Casimir inequalities for the spin-2 Heisenberg J₁–J₄ chain

Each site n ∈ ℤ has a spin Sₙ of length 2 (ħ = 1), and

H = Σₙ [Sₙ·Sₙ₊₁ + Sₙ·Sₙ₊₄].

Bound the ground-state energy per site, e, in exact rationals by adding angular momenta.

Bounds are rounded outwards (lower ones down, upper ones up), but a fraction's decimal after ≈ is rounded to the nearest. The gap and percentages come from the printed bounds, and the one after “at most” is rounded up.

Averaged over n, let x = ⟨Sₙ·Sₙ₊₁⟩ and y = ⟨Sₙ·Sₙ₊₄⟩, so that e = x + y. A block here is two groups of spins, with one coupling inside each and one between them. The pairs in a group of total length A add up to [A(A + 1) − Σs(s + 1)]/2, and groups of lengths A ≥ B have a scalar product in [−B(A + 1), AB]. A block's lowest level is a linear inequality on the means, and a linear program combines these.

Single bonds give x ≥ −6 and y ≥ −6, so e ≥ −6 − 6 = −12.

Blocks of three spins:
- S₁·(S₂ + S₅) ≥ −2×(4 + 1), so x + y ≥ −10 (the last optimum had −12).
Then e = (x + y) ≥ −10. An optimal point is x = −5, y = −5.

Blocks of four spins:
- S₂·(S₁ + S₃ + S₆) ≥ −2×(6 + 1), so 2x + y ≥ −14 (was −15).
- S₅·(S₁ + S₄ + S₉) ≥ −2×(6 + 1), so x + 2y ≥ −14 (was −15).
Then e = (1/3)(2x + y) + (1/3)(x + 2y) ≥ −14/3 − 14/3 = −28/3 ≈ −9.3333. An optimal point is x = −14/3, y = −14/3.

Blocks of five spins:
- S₅·(S₁ + S₄ + S₆ + S₉) ≥ −2×(8 + 1), so x + y ≥ −9 (was −28/3).
Then e = (x + y) ≥ −9. An optimal point is x = −5, y = −4. Such blocks of six gain nothing in x and y alone.

Bring in the uncoupled p = ⟨Sₙ·Sₙ₊₂⟩, q = ⟨Sₙ·Sₙ₊₃⟩, r = ⟨Sₙ·Sₙ₊₅⟩ and t = ⟨Sₙ·Sₙ₊₈⟩, which must cancel in the end:
- With S₁ + S₄ + S₆ + S₉ of length 0, 1, 2, 3, 4, 5, 6, 7 or 8, 4 S₅·(S₁ + S₄ + S₆ + S₉) + S₁·S₄ + S₁·S₆ + S₁·S₉ + S₄·S₆ + S₄·S₉ + S₆·S₉ is at least −12, −23, −33, −38, −42, −45, −47, −48 or −48, so 8x + 8y + p + 2q + 2r + t ≥ −48.
- Of the 25 choices of length for S₁ + S₆ and S₃ + S₄, −5 (S₁ + S₆)·(S₃ + S₄) + S₁·S₆ + 10 S₃·S₄ is least at (0, 0), (4, 1) and (4, 2), the first giving 0 − 6 − 60 = −66, so 10x − 10p − 10q + r ≥ −66.
- S₅·(S₁ + S₉) ≥ −2×(4 + 1), so y ≥ −5.
- With S₁ + S₉ of length 0, 1, 2, 3 or 4, 2 S₅·(S₁ + S₉) + S₁·S₉ is at least −6, −11, −15, −16 or −16, so 4y + t ≥ −16.
- With S₁ + S₃ of length 0, 1, 2, 3 or 4, −2 S₆·(S₁ + S₃) + S₁·S₃ is at least −6, −9, −11, −12 or −12, so p − 2q − 2r ≥ −12.
- With S₁ + S₄ of length 0, 1, 2, 3 or 4, −2 S₉·(S₁ + S₄) + S₁·S₄ is at least −6, −9, −11, −12 or −12, so q − 2r − 2t ≥ −12.
Then e = (79/752)(8x + 8y + p + 2q + 2r + t) + (3/188)(10x − 10p − 10q + r) + (21/188)y + (9/752)(4y + t) + (41/752)(p − 2q − 2r) + (11/188)(q − 2r − 2t) ≥ −237/47 − 99/94 − 105/188 − 9/47 − 123/188 − 33/47 = −771/94 ≈ −8.2021. An optimal point is x = −301/94, y = −5, p = 38/47, q = 138/47, r = 163/47, t = 4.

All two-group blocks of up to six among nine consecutive spins, with 8 unknowns, give e ≥ −1251/154 ≈ −8.1234 from 7 inequalities, a separate certificate that is not printed. The uncoupled p, q, r and t were picked with hindsight, by trying subsets of the means in this program's certificate.

From above, take products of blocks in which two groups at full length are coupled to their least total spin. The projection theorem gives the moments, and a bond between blocks has their product. Periods of 1, 2, 3, 4 and 6 sites were searched.
- Single spins, repeated every three sites: point S₁, S₂ up and S₃ down. Then x = (4 − 2×4)/3 = −4/3 and y = (4 − 2×4)/3 = −4/3, so e ≤ −8/3 ≈ −2.6667.
- Pairs, repeated every two sites: couple S₁ with S₂ to a singlet, so that ⟨S₁·S₂⟩ = −6. Then x = (−6 + 0)/2 = −3 and y = 0, so e ≤ −3.
- Up to four spins, repeated every six sites: couple S₁ + S₆ (spin 4) with S₂ + S₅ (spin 4) to a singlet, so that, for example, ⟨S₁·S₂⟩ = −5; couple S₃ with S₄ to a singlet, so that ⟨S₃·S₄⟩ = −6. Then x = (−2×5 + 3×0 − 6)/6 = −8/3 and y = (−2×5 + 4×0)/6 = −5/3, so e ≤ −13/3 ≈ −4.3333.

Numerically, weighted clusters of 6 spins certify e ≥ −8.560 (0.2 s), and a matrix-product state of bond dimension 32 certifies e ≤ −7.492 (2 s). The gap between the rational bounds −1251/154 (from all two-group blocks) and −13/3 is 3.79, about 51% of |e| ≈ 7.492. By the numerical bounds, the rational lower bound's own error is at most 17% of that gap.

The matrix-product state has x = −3.1736, y = −4.3187, p = 0.0461, q = 2.6962, r = 2.7115 and t = 3.5851 (uncertified). Its excess over −771/94, which includes its own error, is the sum of each inequality's slack times its multiplier:

inequality | slack | multiplier | product
8x + 8y + p + 2q + 2r + t ≥ −48 | 2.5082 | 79/752 | 0.2635
10x − 10p − 10q + r ≥ −66 | 9.5525 | 3/188 | 0.1524
y ≥ −5 | 0.6813 | 21/188 | 0.0761
4y + t ≥ −16 | 2.3103 | 9/752 | 0.0276
p − 2q − 2r ≥ −12 | 1.2307 | 41/752 | 0.0671
q − 2r − 2t ≥ −12 | 2.1030 | 11/188 | 0.1230

These products, from the rounded means, add up to 0.7097.

With coupling J on the y bonds, e = x + Jy. Keep to coupled pairs. Other blocks then matter too:
- S₂·(S₁ + S₃) ≥ −2×(4 + 1), so x ≥ −5.

J | optimal x, y | e ≥
0 to 1 | −5, −4 | −5 − 4J
1 to 4 | −4, −5 | −4 − 5J